Weighted clusters for the spin-1 Heisenberg model on a partly bond-decorated square-octagon lattice, J = (1, 0.2)

Spins 1 sit on the infinite square-octagon lattice with an extra site on each bond of one kind. Its 2D cell has six sites (A1 to A4, B1, B2), and B2(−1,0) is B2 shifted by (−1,0) cells. Each cell's eight bonds form two symmetry classes:
class 1, J₁ = 1: A1–A2, A1–A3, A2–A4, A3–A4 (original bonds, making squares)
class 2, J₂ = 0.2: A1–B1, A2–B2, A3–B2(−1,0), A4–B1(0,1) (making three-site paths)
H = Σ J Sᵢ·Sⱼ counts each bond once, with ħ = 1. Bound the ground-state energy per site, e.

Bounds are rounded outwards (lower ones down, upper ones up), and a tiny safety margin can shift even round values. Gaps and percentages come from the printed numbers.

Let c₁, c₂ be the means of ⟨S·S⟩ over each class. Then e = (2/3)c₁ + (2/15)c₂. Adding angular momenta shows 2c₁ ≥ −3 on a two-arm star (A1, A2, A3) and 2c₁ + c₂ ≥ −4 on a three-arm star (A1, A2, A3, B1). Multiplying by 0.2 and 2/15 and summing gives e ≥ −1.1334.

Any state bounds e from above. These repeat a unit along the given cell vectors, perhaps with commuting or disjoint gates on top, so that interval arithmetic can evaluate them on the infinite lattice.
optimized unit | repeated by | e ≤
six unentangled spins | (1,0) (0,1) | −0.8 + 10⁻⁶
six spins with 8 commuting gates exp(−iθSᶻSᶻ), one a bond, in local axes | (1,0) (0,1) | −0.9787
one 6-site cluster | (1,0) (0,1) | −1.0525
one 6-site cluster joined by two 3-site gates | (1,0) (0,1) | −1.0590

For Anderson's cluster bound, spread one cell's total couplings, 4 for c₁ and 0.8 for c₂, over the matching terms in a cluster, to make an operator W. Averaged over its symmetry copies, ⟨W⟩ = 6e in the ground state, so e ≥ λ/6 for its lowest eigenvalue λ. The weights can be tuned, and other terms added with weights that cancel over equivalent places, since neither changes that average. These are five of 24 clusters tried with tuned weights, each the best trade-off of bound and simplicity in its size range, except III, picked as a weaker contrast:
I, A1 with its three neighbours and one further site: A1, B1, A2, A3, A4
II, A1 with its three neighbours and two further sites: A1, B1, A2, A3, A4, B1(0,1)
III, B1 with its two neighbours and four further sites: B1, A1, A4(0,−1), A2, A3, A2(0,−1), A3(0,−1)
IV, a class-1 square with its four neighbours: A1, A2, A4, A3, B1, B2, B1(0,1), B2(−1,0)
V, A1 with its three neighbours and six further sites: A1, B1, A2, A3, A4, A4(0,−1), B1(0,1), A1(0,1), B2, B2(−1,0)

The table has certified lower bounds on e, with the number of free weights in brackets. The gap is from a row's best bound to the best trial state's energy, relative to that energy's magnitude, 1.0590.
cluster | sites | bonds by class | equal weights | tuned weights | added pair terms | added four-site terms | gap | seconds
I | 5 | 4+1 | −1.1016 | −1.0870 (1) | −1.0870 (4) | none free | 2.6% | 0.2
II | 6 | 4+2 | −1.0736 | none free | −1.0705 (2) | none free | 1.1% | 0.3
III | 7 | 4+2 | −1.0974 | none free | none free | none free | 3.6% | <0.1
IV | 8 | 4+4 | −1.0705 | none free | none free | none free | 1.1% | 0.1
V | 10 | 4+6 | −1.1072 | −1.0691 (2) | −1.0691 (12) | not run | 0.95% | 12
On V, tuned weights close 79% of the gap from −1.1072 and added pair terms none. The 6 sites of II beat the 7 of III by 0.0269.

Number the sites of IV from 1 to 8. Equal weights put 1 for c₁ on 1–2, 1–4, 2–3, 3–4; 0.2 for c₂ on 1–5, 2–6, 3–7, 4–8. For total Sᶻ = 0, 1, 2, 3, 4, W's lowest levels are −6.4229, −6.3937, −6.3328, −6.2333, −6.0786, and no other sector goes below the least of them. Interval Cholesky factorization proves W ≥ −6.4230, so e ≥ −1.0705.

The best lower bound is the table's entry for V with tuned weights, whose certificate isn't printed. So −1.0691 ≤ e ≤ −1.0590, which is 0.2590 to 0.2691 below the unentangled state's −0.8. Quantum Monte Carlo on 864 sites at temperature 1/20 gives an uncertified −1.0588 ± 0.0002, which is 0.0002 above the upper bound, but within its error of it.
uncertified mean | optimum of cluster V | best trial state | difference × coefficient in e
c₁ | −1.4280 | −1.4342 | −0.0041
c₂ | −0.8778 | −0.7722 | 0.0141
The last column adds up to 0.0100, which differs from cluster V's gap of 0.0101 owing to rounding.

Reusing cluster IV, without added terms, at other values of J₂ gives these bounds, beside its uncertified means:
J₂ | e ≥ | c₁ | c₂
−0.4 | −1.1657 | −1.40 | 0.87
−0.2 | −1.0586 | −1.45 | 0.71
0 | −1.0001 | −1.50 | 0.00
0.4 | −1.2145 | −1.34 | −1.21
0.6 | −1.3872 | −1.26 | −1.37
1 | −1.7800 | −1.11 | −1.56
Used as a trial state at another J₂, the original ground state has energy e + ((2/3)c₂)(J₂ − 0.2), which can't be below that row's bound. Since e ≤ −1.0590, J₂ = 0.4 gives c₂ ≥ (−1.2145 + 1.0590)/(2/15) ≥ −1.167 and J₂ = 0 gives c₂ ≤ (−1.0001 + 1.0590)/(−2/15) ≤ −0.441.